BC₃²²⁺ as a square: a lower bound from the local energy, built term by term

An electron moves around these fixed nuclei, with positions (x, y, z) in bohr:
  1: charge 5 at (0.156, 0.156, 0)
  2: charge 6 at (−0.124, 0.156, 0)
  3: charge 6 at (−0.124, −0.124, 0)
  4: charge 6 at (0.156, −0.124, 0)
E is the ground-state energy. In atomic units, without the constant repulsion between the nuclei, H = −∇²/2 + V, where V is the sum over the nuclei of −(charge)/(distance from the nucleus). Write Δ for ∇².
A variational calculation with many Gaussians gives E ≈ −82.79 (computed). The task is to prove a lower bound without a basis set.

Terms that are alike share a coefficient, and are written as sums:
  Σ is over all the nuclei
  Σ_A is over nucleus 1
  Σ_B is over nuclei 2 and 4
  Σ_C is over nucleus 3
  Σ_K is over the pairs (1, 2) and (1, 4), 0.28 apart
  Σ_L is over the pairs (2, 3) and (4, 3), 0.28 apart
  Σ_M is over the pair (1, 3), 0.40 apart
  Σ_N is over the pair (2, 4), 0.40 apart
  Σ_U is over the triple (1, 2, 4)
Inside a sum, a, b and d are the electron's distances from the first, second and third nucleus. So |∇a| = 1 and Δa = 2/a, and c = ∇a·∇b is the cosine of the angle between the directions to the two nuclei. Also r² = x² + y² + z².

The local energy of φ = exp(−S) is
  W = Hφ/φ = V + ΔS/2 − |∇S|²/2.
For any state ψ, integration by parts gives ⟨ψ|H − W|ψ⟩ = ∫|∇ψ − ψ∇φ/φ|²/2 ≥ 0, so E ≥ inf W (Barta's inequality). Here S must be finite inside the region. It may have cusps, but no kink across a surface, which would add a delta function to W. W is concave in the coefficients of S, so optimizing them is a convex problem with one constraint for each configuration, and only a few constraints are active. Adding a multiple of f to S changes W at the rate Δf/2 − ∇S·∇f. It can raise the best bound by at most its coefficient times the sum of these rates, weighted by the active constraints' Lagrange multipliers. Limits are for ε → 0⁺. Where W diverges, the constraint is that its leading coefficient is not negative, and the rates are those of that coefficient. The rates use the printed coefficients. Multipliers and optimized values are only computed. The multipliers add up to 1, apart from those where W diverges, and negligible ones are left out. “Proved” means that W ≥ the bound was verified for all configurations by interval arithmetic on boxes, with 1/r as a coordinate far away, and with each pole bounded through its coefficient. Proved bounds are rounded down, and the gaps and their percentages come from the bounds and E as printed.

Start with S = α Σ_A(a) + β Σ_B(a) + γ Σ_C(a), a product of orbitals on all the nuclei. W's poles at the nuclei must not be negative, so α ≥ 5, β ≥ 6 and γ ≥ 6. But far away all the ∇a are parallel, so |∇S|² tends to at least 529, and the best bound is only −529/2. S needs each cusp only near its own nucleus.

Each new term comes from a scan of simple ones, with additive constants sized from the variational calculation. Every candidate in turn is added, with all the coefficients roughly optimized, and one is picked by how close its bound comes to the computed E, with a penalty for a long formula. The other candidates shown are sampled afterwards, favouring those that gain, but leaving out any that beat it or nearly tie. Pairs of the candidates shown are tried too, though some may be skipped. A pair is kept only if it looks clearly better than those tried that include the term picked and have no tiny coefficient. The search also tries dropping a term that it added earlier, or changing any additive constant in it. These tries are reported only when they are adopted.

Round 1. About 290 candidates are tried for a term δf, including these:
  f = Σ_C(a²/(0.5 + a)), Δf = Σ_C(6/(0.5 + a) − 6a/(0.5 + a)² + 2a²/(0.5 + a)³).
  f = Σ_M(ab/(a + b)), Δf = Σ_M(2a/(b(a + b)) + 2b/(a(a + b)) + 2c/(a + b) − 2a(2 + c)/(a + b)² − 2b(2 + c)/(a + b)² + 4ab(1 + c)/(a + b)³).
  f = Σ_K((a − b)²), Δf = Σ_K(12 − 4a/b − 4b/a − 4c).
  f = ln(Σ(exp(−5a))), for which, with m for the sum, ∇m = Σ((−5 exp(−5a))∇a), Δm = Σ((25 − 10/a) exp(−5a)) and Δf = Δm/m − |∇m|²/m².
With all the coefficients optimized again:
  f | best δ | bound
  Σ_C(a²/(0.5 + a)) | −3.6 | −213.1
  Σ_M(ab/(a + b)) | 12 | −98.5
  Σ_K((a − b)²) | −12 | −112.3
  ln(Σ(exp(−5a))) | −1.9 | −85.6
Keep ln(Σ(exp(−5a))), so that S = α Σ_A(a) + β Σ_B(a) + γ Σ_C(a) + δ ln(Σ(exp(−5a))).
With δ = −1.87, γ = 0.4, β = 0.7 and α = −0.33, E ≥ −85.8 is proved, which leaves a gap of 3.0 to the computed E.
At the optimum, the active constraints are:
  (1) (0.004, 0.004, 0.115), 0.21 from nucleus 3: multiplier 0.62
  (2) (−0.12, 0.24, 0), 0.084 from nucleus 2: multiplier 0.28
  (3) (−0.16, −0.16, 0), 0.051 from nucleus 3: multiplier 0.1

Round 2. About 230 candidates are tried for a term ηf, including these:
  f = Σ_C(ln(0.05 + a)), Δf = Σ_C(2/(a(0.05 + a)) − 1/(0.05 + a)²).
  f = Σ_B(a²/(0.5 + a)), Δf = Σ_B(6/(0.5 + a) − 6a/(0.5 + a)² + 2a²/(0.5 + a)³).
  f = ln(Σ_A(exp(−3a)) + 0.03 Σ_B(exp(−3a)) + Σ_C(exp(−3a))).
  f = Σ_K(ln(a + b)), Δf = Σ_K(2/(a(a + b)) + 2/(b(a + b)) − 2(1 + c)/(a + b)²).
  f = Σ_B(ln(0.1 + a²)), Δf = Σ_B(6/(0.1 + a²) − 4a²/(0.1 + a²)²).
With all the coefficients optimized again:
  f | rates at (1), (2), (3) | weighted sum | best η | bound
  Σ_C(ln(0.05 + a)) | −1.8, −19, 48 | −1.6 | no gain (meaning under about 1% of what is left to gain)
  Σ_B(a²/(0.5 + a)) | 3.0, −2.5, −4.8 | 0.68 | 1.8 | −84.70
  ln(Σ_A(exp(−3a)) + 0.03 Σ_B(exp(−3a)) + Σ_C(exp(−3a))) | −1.5, 12, −16 | 0.83 | 0.67 | −85.36
  Σ_K(ln(a + b)) | 3.2, −19, −38 | −7.1 | −0.068 | −85.27
  Σ_B(ln(0.1 + a²)) | 14, −8.4, −29 | 3.4 | 0.21 | −85.26
Keep Σ_B(a²/(0.5 + a)), so that S = α Σ_A(a) + β Σ_B(a) + γ Σ_C(a) + δ ln(Σ(exp(−5a))) + η Σ_B(a²/(0.5 + a)).
With η = 1.8, δ = −2, γ = 0.06, β = −0.1 and α = −0.86, E ≥ −84.73 is proved, which leaves a gap of 1.9.
At the optimum, the active constraints are:
  (1) (0.03, 0.03, 0), 0.18 from nucleus 1: multiplier 0.44
  (2) (−0.2, −0.2, 0), 0.11 from nucleus 3: multiplier 0.36
  (3) (0.225, −0.102, 0), 0.072 from nucleus 4: multiplier 0.2

Round 3. About 220 candidates are tried for a term ζf, including these:
  f = ln(Σ_A(exp(−8a)) + Σ_B(exp(−8a)) + 0.1 Σ_C(exp(−8a))).
  f = Σ_L(1/(a + b)), Δf = Σ_L(−2/(a(a + b)²) − 2/(b(a + b)²) + 4(1 + c)/(a + b)³).
  f = ln(Σ_A(exp(−8a)) + 30 Σ_B(exp(−8a)) + Σ_C(exp(−8a))).
  f = Σ_K(b/(0.5 + a)), Δf = Σ_K(2/(b(0.5 + a)) − 2b/(a(0.5 + a)²) − 2c/(0.5 + a)² + 2b/(0.5 + a)³).
  f = ln(Σ_A(exp(−6a)) + Σ_B(exp(−6a)) + 0.1 Σ_C(exp(−6a))).
  f = Σ_N(ab/(0.2 + a + b)), Δf = Σ_N(2a/(b(0.2 + a + b)) + 2b/(a(0.2 + a + b)) + 2c/(0.2 + a + b) − 2a(2 + c)/(0.2 + a + b)² − 2b(2 + c)/(0.2 + a + b)² + 4ab(1 + c)/(0.2 + a + b)³).
  f = Σ_K(ln(a + b)).
With all the coefficients optimized again:
  f | rates at (1), (2), (3) | weighted sum | best ζ | bound
  ln(Σ_A(exp(−8a)) + Σ_B(exp(−8a)) + 0.1 Σ_C(exp(−8a))) | −15, 47, −22 | 5.9 | 0.18 | −83.82
  Σ_L(1/(a + b)) | −36, 140, 83 | 51 | 0.0078 | −84.40
  ln(Σ_A(exp(−8a)) + 30 Σ_B(exp(−8a)) + Σ_C(exp(−8a))) | −7.7, 53, −36 | 8.5 | 0.12 | −84.10
  Σ_K(b/(0.5 + a)) | 10, −6.9, −0.89 | 1.7 | 0.13 | −84.50
  ln(Σ_A(exp(−6a)) + Σ_B(exp(−6a)) + 0.1 Σ_C(exp(−6a))) | −16, 38, −13 | 4.0 | 0.24 | −84.01
  Σ_N(ab/(0.2 + a + b)) | 0.53, −3.2, 2.2 | −0.48 | −1.4 | −84.20
  Σ_K(ln(a + b)) | 49, −39, −0.15 | 7.5 | 0.020 | −84.59
Keep ln(Σ_A(exp(−8a)) + Σ_B(exp(−8a)) + 0.1 Σ_C(exp(−8a))), so that S = α Σ_A(a) + β Σ_B(a) + γ Σ_C(a) + δ ln(Σ(exp(−5a))) + η Σ_B(a²/(0.5 + a)) + ζ ln(Σ_A(exp(−8a)) + Σ_B(exp(−8a)) + 0.1 Σ_C(exp(−8a))).
With ζ = 0.18, η = 1.9, δ = −2.34, γ = −0.64, β = 0.071 and α = −0.93, E ≥ −83.86 is proved, which leaves a gap of 1.1.
At the optimum, the active constraints are:
  (1) (−0.02, −0.02, 0.02), 0.15 from nucleus 3: multiplier 0.5
  (2) (−0.17, 0.21, 0), 0.071 from nucleus 2: multiplier 0.2
  (3) (0.3, −0.3, 0), 0.23 from nucleus 4: multiplier 0.19
  (4) (0.194, 0.194, 0), 0.054 from nucleus 1: multiplier 0.07
  (5) (−0.185, −0.185, 0), 0.086 from nucleus 3: multiplier 0.04

Round 4. About 200 candidates are tried for a term κf, including these:
  f = Σ_M(ln(a + b)), Δf = Σ_M(2/(a(a + b)) + 2/(b(a + b)) − 2(1 + c)/(a + b)²).
  f = ln(Σ(1/(0.05 + a²))), for which, with m for the sum, ∇m = Σ((−2a/(0.05 + a²)²)∇a), Δm = Σ(8a²/(0.05 + a²)³ − 6/(0.05 + a²)²) and Δf = Δm/m − |∇m|²/m².
  f = ln(0.1 + r²), Δf = 6/(0.1 + r²) − 4r²/(0.1 + r²)².
  f = ln(0.01 + r²), Δf = 6/(0.01 + r²) − 4r²/(0.01 + r²)².
  f = Σ_U(ln(a + b + d)).
  f = Σ_N(ab/(0.5 + a + b)), Δf = Σ_N(2a/(b(0.5 + a + b)) + 2b/(a(0.5 + a + b)) + 2c/(0.5 + a + b) − 2a(2 + c)/(0.5 + a + b)² − 2b(2 + c)/(0.5 + a + b)² + 4ab(1 + c)/(0.5 + a + b)³).
One more from the sample is left out, because its weighted sum of rates is unreliable.
With all the coefficients optimized again:
  f | rates at (1), (2), (3), (4), (5) | weighted sum | best κ | bound
  Σ_M(ln(a + b)) | 26, −19, −19, −6.0, −18 | 4.5 | 0.022 | −83.78
  ln(Σ(1/(0.05 + a²))) | −15, 0.13, 31, −5.4, 4.4 | −1.8 | no gain
  ln(0.1 + r²) | 29, −20, −28, −19, −19 | 3.1 | 0.21 | −83.44
  ln(0.01 + r²) | 250, −52, −44, −50, −53 | 100 | 0.0039 | −83.75
  Σ_U(ln(a + b + d)) | 18.5, −16.0, −20.7, −7.91, −19.0 | 0.80 | no gain
  Σ_N(ab/(0.5 + a + b)) | 0.70, 1.4, −3.4, −2.1, −2.5 | −0.26 | −1.7 | −83.69
Keep ln(0.1 + r²), so that S = α Σ_A(a) + β Σ_B(a) + γ Σ_C(a) + δ ln(Σ(exp(−5a))) + η Σ_B(a²/(0.5 + a)) + ζ ln(Σ_A(exp(−8a)) + Σ_B(exp(−8a)) + 0.1 Σ_C(exp(−8a))) + κ ln(0.1 + r²).
With κ = 0.21, ζ = 0.156, η = 1.8, δ = −2.381, γ = −0.915, β = −0.22 and α = −1.23, E ≥ −83.45 is proved, which leaves a gap of 0.66.
At the optimum, the active constraints are:
  (1) (−0.112, 0.072, 0.173), 0.19 from nucleus 2: multiplier 0.692
  (2) (0.07, 0.07, 0), 0.12 from nucleus 1: multiplier 0.23
  (3) (−0.155, −0.155, 0), 0.044 from nucleus 3: multiplier 0.05
  (4) (0.187, 0.187, 0), 0.044 from nucleus 1: multiplier 0.02
  (5) (−0.11, 0.2, 0), 0.046 from nucleus 2: multiplier 0.008
  (6) (0.156 + ε, −0.124, 0), on nucleus 4: εW → β − 3.07δ − 6.9ζ − 6 (to three digits), multiplier 1.4

Round 5. About 200 candidates are tried for a term νf, including these:
  f = Σ_L(a/(0.5 + b)), Δf = Σ_L(2/(a(0.5 + b)) − 2a/(b(0.5 + b)²) − 2c/(0.5 + b)² + 2a/(0.5 + b)³).
  f = z²/√(0.1 + r²), Δf = −7z²/((0.1 + r²)√(0.1 + r²)) + 3r²z²/((0.1 + r²)²√(0.1 + r²)) + 2/√(0.1 + r²).
  f = z²/(0.1 + r²)², Δf = 2/(0.1 + r²)² − 28z²/(0.1 + r²)³ + 24r²z²/(0.1 + r²)⁴.
  f = Σ_L((a − b)²/(a + b)²), Δf = Σ_L(4(a − b)/(a(a + b)²) − 4(a − b)/(b(a + b)²) + 4(1 − c)/(a + b)² − 4(a − b)²/(a(a + b)³) − 4(a − b)²/(b(a + b)³) + 12(1 + c)(a − b)²/(a + b)⁴).
  f = Σ_U(1/(a + b + d)).
  f = Σ_A(a²/(0.2 + a)), Δf = Σ_A(6/(0.2 + a) − 6a/(0.2 + a)² + 2a²/(0.2 + a)³).
With all the coefficients optimized again:
  f | rates at (1), (2), (3), (4), (5), (6) | weighted sum | best ν | bound
  Σ_L(a/(0.5 + b)) | −3.9, 9.0, −45, −5.0, 13, 1.3 | −1.1 | no gain
  z²/√(0.1 + r²) | −5.0, 3.0, 2.6, 2.4, 2.6, 0 | −2.6 | −0.086 | −83.33
  z²/(0.1 + r²)² | −110, 83, 46, 35, 43, 0 | −54 | −0.0018 | −83.41
  Σ_L((a − b)²/(a + b)²) | 9.8, 9.1, −99, 1.7, −51, −14 | −16 | −0.0036 | −83.41
  Σ_U(1/(a + b + d)) | 17, −60, 20, 12, −6.0, −2.2 | −3.9 | no gain
  Σ_A(a²/(0.2 + a)) | −2.04, 7.01, −6.69, 7.03, 1.76, 0 | 0.021 | no gain
Keep z²/√(0.1 + r²), so that S = α Σ_A(a) + β Σ_B(a) + γ Σ_C(a) + δ ln(Σ(exp(−5a))) + η Σ_B(a²/(0.5 + a)) + ζ ln(Σ_A(exp(−8a)) + Σ_B(exp(−8a)) + 0.1 Σ_C(exp(−8a))) + κ ln(0.1 + r²) + νz²/√(0.1 + r²).
With ν = −0.08, κ = 0.3, ζ = 0.15, η = 2, δ = −2.45, γ = −1.11, β = −0.474 and α = −1.4, E ≥ −83.35 is proved, which leaves a gap of 0.56.
At the optimum, the active constraints are:
  (1) (0.08, −0.18, 0.17), 0.19 from nucleus 4: multiplier 0.43
  (2) (−0.05, −0.05, 0), 0.10 from nucleus 3: multiplier 0.18
  (3) (0.235, −0.096, 0), 0.084 from nucleus 4: multiplier 0.17
  (4) (0.075, 0.075, 0), 0.11 from nucleus 1: multiplier 0.16
  (5) (−0.19, −0.19, 0), 0.093 from nucleus 3: multiplier 0.06
  (6) (ε − 0.124, 0.156, 0), on nucleus 2: εW → β − 3.07δ − 6.9ζ − 6 (to three digits), multiplier 0.83

Round 6. About 190 candidates are tried for a term τf, including these:
  f = Σ_U(abd/(a + b + d)²).
  f = xy/(0.03 + r²)², Δf = 24r²xy/(0.03 + r²)⁴ − 28xy/(0.03 + r²)³.
  f = ln(1.5 Σ_A(exp(−12a)) + Σ_B(exp(−12a)) + Σ_C(exp(−12a))).
  f = Σ_A(ln(0.2 + a)), Δf = Σ_A(2/(a(0.2 + a)) − 1/(0.2 + a)²).
  f = Σ_L((a − b)⁴), Δf = Σ_L(8(a − b)³/a − 8(a − b)³/b + 24(1 − c)(a − b)²).
One more from the sample is left out, because its weighted sum of rates is unreliable.
With all the coefficients optimized again:
  f | rates at (1), (2), (3), (4), (5), (6) | weighted sum | best τ | bound
  Σ_U(abd/(a + b + d)²) | −0.53, 0.063, 0.12, 0.15, −0.80, 0.24 | −0.021 | no gain
  xy/(0.03 + r²)² | 15, −700, 36, −890, −77, 0 | −260 | −0.00069 | −83.21
  ln(1.5 Σ_A(exp(−12a)) + Σ_B(exp(−12a)) + Σ_C(exp(−12a))) | 54.4, −25.2, −16.0, −41.8, 4.27, −11.0 | 0.57 | no gain
  Σ_A(ln(0.2 + a)) | −9.30, 5.96, −1.12, 26.6, −13.0, 0 | 0.36 | no gain
  Σ_L((a − b)⁴) | 0.084, 0.40, −0.78, 0.061, −0.57, −0.088 | −0.12 | −0.32 | −83.32
Keep xy/(0.03 + r²)², so that S = α Σ_A(a) + β Σ_B(a) + γ Σ_C(a) + δ ln(Σ(exp(−5a))) + η Σ_B(a²/(0.5 + a)) + ζ ln(Σ_A(exp(−8a)) + Σ_B(exp(−8a)) + 0.1 Σ_C(exp(−8a))) + κ ln(0.1 + r²) + νz²/√(0.1 + r²) + τxy/(0.03 + r²)².
With τ = −0.0007, ν = −0.08, κ = 0.33, ζ = 0.15, η = 2.1, δ = −2.47, γ = −1.225, β = −0.522 and α = −1.536, E ≥ −83.23 is proved, which leaves a gap of 0.44.

In all, S = −1.536 Σ_A(a) − 0.522 Σ_B(a) − 1.225 Σ_C(a) − 2.47 ln(Σ(exp(−5a))) + 2.1 Σ_B(a²/(0.5 + a)) + 0.15 ln(Σ_A(exp(−8a)) + Σ_B(exp(−8a)) + 0.1 Σ_C(exp(−8a))) + 0.33 ln(0.1 + r²) − 0.08z²/√(0.1 + r²) − 0.0007xy/(0.03 + r²)²
gives E ≥ −83.23. The gap is 0.53% of the binding energy, −E.